The best shape of cluster for the t–J model on the tetragonal lattice at n = 5/6

Spin-½ electrons move on an infinite three-dimensional lattice, and the operators c are projected so that no site is doubly occupied. The bond vectors, in the lattice basis, are of two types:
  α (in the layers): (1,0,0), (0,1,0), with t = 1, J = 0.2
  β (between layers): (0,0,1), with t = 0.5, J = 0.05
Each site has six bonds.

  H = Σ_bonds [−t T_ij + J(S_i·S_j − (1/4) n_i n_j)],

with T_ij = Σ_σ (c†_iσ c_jσ + h.c.), n_i = n_i↑ + n_i↓ and S_i the spin at i. There are n = 5/6 electrons per site, and e is the ground-state energy per site.

Which of these clusters of seven sites gives the highest lower bound on e? Sites are named by position, so 100 is the site at (1,0,0).
  (a) 000 001 002 003 004 005 010
  (b) 001 002 003 004 010 011 102
  (c) 001 002 003 010 011 013 014
  (d) 010 011 012 020 101 111 120
  (e) 011 101 110 111 112 121 211
  (f) 010 011 012 101 110 111 121
  (g) 000 001 010 020 100 110 120
  (h) 001 010 011 021 101 111 121
  (i) 000 001 010 011 100 101 110

Bounds are rounded outwards (lower ones down, upper ones up). Gaps come from the printed numbers.

Averaging a ground state over the lattice's symmetries keeps its energy and gives equivalent terms equal means. So if a cluster operator h has the same total coefficient, for each type of term, as one cell of H − μ Σ n_i, then e − (5/6)μ = ⟨h⟩, which is at least the lowest level λ of h over all sectors of particle number and Sᶻ. Each bound has its own best μ, and a cluster's means refer to a mixture of the lowest states of h with the right density. A cell has two α bonds and one β bond, so with the sites numbered as listed, equal weights are:
cluster | bonds | shape | weight of a bond (α, β) | of a site
(a) | α 17, β 12 23 34 45 56 | path | 2, 1/5 | 1/7
(b) | α 16 27, β 12 23 34 56 | tree | 1, 1/4 | 1/7
(c) | α 15 36, β 12 23 45 67 | path | 1, 1/4 | 1/7
(d) | α 14 26 47 56, β 12 23 | tree | 1/2, 1/2 | 1/7
(e) | α 14 24 46 47, β 34 45 | star | 1/2, 1/2 | 1/7
(f) | α 15 26 46 67, β 12 23 56 | 4-ring, three dangling sites | 1/2, 1/3 | 1/7
(g) | α 13 15 34 36 47 56 67, β 12 | two 4-rings, one dangling site | 2/7, 1 | 1/7
(h) | α 13 15 34 36 47 56 67, β 23 | two 4-rings, one dangling site | 2/7, 1 | 1/7
(i) | α 13 15 24 26 37 57, β 12 34 56 | three 4-rings | 1/3, 1/3 | 1/7

Upper bounds come from trial states. Uncorrelated sites, filled at random, have energy −5/64. A Fermi sea with one fixed spin direction on each site (a net spin of 0.42 per site) gives e ≤ −0.5325. Separate rods holding 5/9 of the bonds, in matrix-product states of bond dimension 120, give e ≤ −0.5588. A gap is the distance from a lower bound to −0.5588, relative to the energy −5/64 + 0.5588 ≈ 0.4807 gained over the uncorrelated sites.

Each bound is at its best μ. N lists the particle numbers in one optimal mixture, with uncertified probabilities.
cluster | equal weights | optimized weights | gap | N | seconds
(a) | −2.0627 | −1.1112 | 115% | 5 (0.17), 6 (0.83) | 0.8
(b) | −1.4040 | −1.0794 | 108% | 5 (0.17), 6 (0.83) | 0.7
(c) | −1.3777 | −1.0952 | 112% | 5 (0.17), 6 (0.83) | 0.3
(d) | −1.1157 | −1.0319 | 98% | 5 (0.17), 6 (0.83) | 0.4
(e) | −1.1588 | −0.9150 | 74% | 5 (0.17), 6 (0.83) | 0.2
(f) | −1.1365 | −0.9424 | 80% | 5 (0.17), 6 (0.83) | 0.4
(g) | −0.9690 | −0.8927 | 69% | 5 (0.17), 6 (0.83) | 0.5
(h) | −0.9863 | −0.8826 | 67% | 5 (0.17), 6 (0.83) | 0.3
(i) | −0.9066 | −0.8739 | 66% | 5 (0.17), 6 (0.83) | 0.3

Cluster (i) is best either way. Reweighting helps (a) most, by 0.9515.

The weights of (a), at μ = 4.03, round to
  h = −2 T_17 − 0.09 T_12 − 0.13 T_23 − 0.12 T_34 − 0.1 T_45 − 0.06 T_56 + 0.4 S_1·S_7 + 0.05 S_1·S_2 − 0.1 n_1 n_7 − 0.01 n_1 n_2 − 0.01 n_2 n_3 + 0.0075 n_3 n_4 − 1.65 n_1 − 0.16 n_2 − 0.21 n_3 − 0.21 n_4 − 0.14 n_5 − 0.04 n_6 − 1.62 n_7.
With 0, 1, 2, … electrons the lowest levels are about 0.00, −3.64, −4.03, −4.29, −4.420, −4.470, −4.470, −4.444. The proved minimum gives e ≥ −4.4701 + 4.03 × 5/6 ≥ −1.1118. A separate certificate, not shown, has less rounded coefficients, and its own minimum over all particle numbers gives −1.1112.

The weights of (h), at μ = 3.15, round to
  h = −0.56(T_13 + T_34)/2 − 0.48(T_15 + T_47)/2 − 0.43 T_36 − 0.53(T_56 + T_67)/2 − 0.5 T_23 + 0.16(S_1·S_3 + S_3·S_4)/2 + 0.11(S_1·S_5 + S_4·S_7)/2 + 0.05 S_3·S_6 + 0.08(S_5·S_6 + S_6·S_7)/2 + 0.05 S_2·S_3 + 0.14(n_1 n_3 + n_3 n_4)/2 − 0.16(n_1 n_5 + n_4 n_7)/2 − 0.06 n_3 n_6 − 0.02(n_5 n_6 + n_6 n_7)/2 − 0.0125 n_2 n_3 − 0.6(n_1 + n_4)/2 − 0.34 n_2 − 1.21 n_3 − 0.43(n_5 + n_7)/2 − 0.57 n_6.
The levels are about 0.00, −1.70, −2.57, −2.99, −3.35, −3.508, −3.508, −3.45. The proved minimum gives e ≥ −3.5080 + 3.15 × 5/6 = −0.8830. A separate certificate with less rounded coefficients gives −0.8826.

For (i), at μ = 2.95, h is the sum over rows of the coefficient times the average of the operators.
operators | equal share | mean at equal shares (uncertified) | optimized coefficient, rounded
T_ij on α bonds, total −2:
  T_13, T_15 | 1/3 | 0.30 | −0.97
  T_24, T_26 | 1/3 | 0.32 | −0.15
  T_37, T_57 | 1/3 | 0.27 | −0.88
T_ij on β bonds, total −0.5:
  T_12 | 1/3 | 0.23 | −0.2
  T_34, T_56 | 2/3 | 0.27 | −0.3
S_i·S_j on α bonds, total 0.4:
  S_1·S_3, S_1·S_5 | 1/3 | −0.26 | 0.21
  S_2·S_4, S_2·S_6 | 1/3 | −0.32 | 0.01
  S_3·S_7, S_5·S_7 | 1/3 | −0.27 | 0.18
n_i n_j on α bonds, total −0.1:
  n_1 n_3, n_1 n_5 | 1/3 | 0.64 | −0.14
  n_2 n_4, n_2 n_6 | 1/3 | 0.66 | 0.22
  n_3 n_7, n_5 n_7 | 1/3 | 0.68 | −0.18
S_i·S_j on β bonds, total 0.05:
  S_1·S_2 | 1/3 | 0.08 | 0.06
  S_3·S_4, S_5·S_6 | 2/3 | 0.06 | −0.01
n_i n_j on β bonds, total −0.0125:
  n_1 n_2 | 1/3 | 0.63 | −0.0625
  n_3 n_4, n_5 n_6 | 2/3 | 0.68 | 0.05
n_i, total −2.95:
  n_1 | 1/7 | 0.82 | −0.58
  n_2 | 1/7 | 0.80 | −0.35
  n_3, n_5 | 2/7 | 0.81 | −1.17
  n_4, n_6 | 2/7 | 0.86 | −0.49
  n_7 | 1/7 | 0.86 | −0.36
The levels are about 0.00, −1.49, −2.51, −2.94, −3.21, −3.332, −3.333, −3.27. The proved minimum gives e ≥ −3.3327 + 2.95 × 5/6 ≥ −0.8744. A separate certificate with less rounded coefficients gives −0.8739. Equal weights let ⟨n_7⟩ exceed ⟨n_2⟩ by 0.06, and the optimum brings both to about 0.83.

The gap 0.3151 of (i) splits among the terms of H by the difference of their uncertified means:
term | coefficient per site | mean in the bound | in the best trial state | part of the gap
T_ij on α bonds | −2 | 0.2834 | 0.2151 | 0.137
T_ij on β bonds | −0.5 | 0.2742 | 0.0000 | 0.137
S_i·S_j on α bonds | 0.4 | −0.2403 | −0.1297 | 0.044
Three smaller terms, not listed, make up −0.003.

Two shapes can share H, each adding its own λ. Pairing (i) with (h) gives −0.8632, with (g) −0.8656 and with (e) −0.8688, and pairing it with (a), (b), (c), (d) or (f) gains nothing at this precision.

Result: −0.8632 ≤ e ≤ −0.5588, a gap of 63%. The lower bound comes from pairing (i) with (h), by a separate certificate that is not shown. The best mean-field energy found, −0.5325, is too high by 0.0263 to 0.3307.

With J set to zero, the optimized bounds become (a) −0.8294, (b) −0.8252, (c) −0.8263, (d) −0.8162, (e) −0.7882, (f) −0.8041, (g) −0.7957, (h) −0.7902 and (i) −0.7953, so now (e) is best.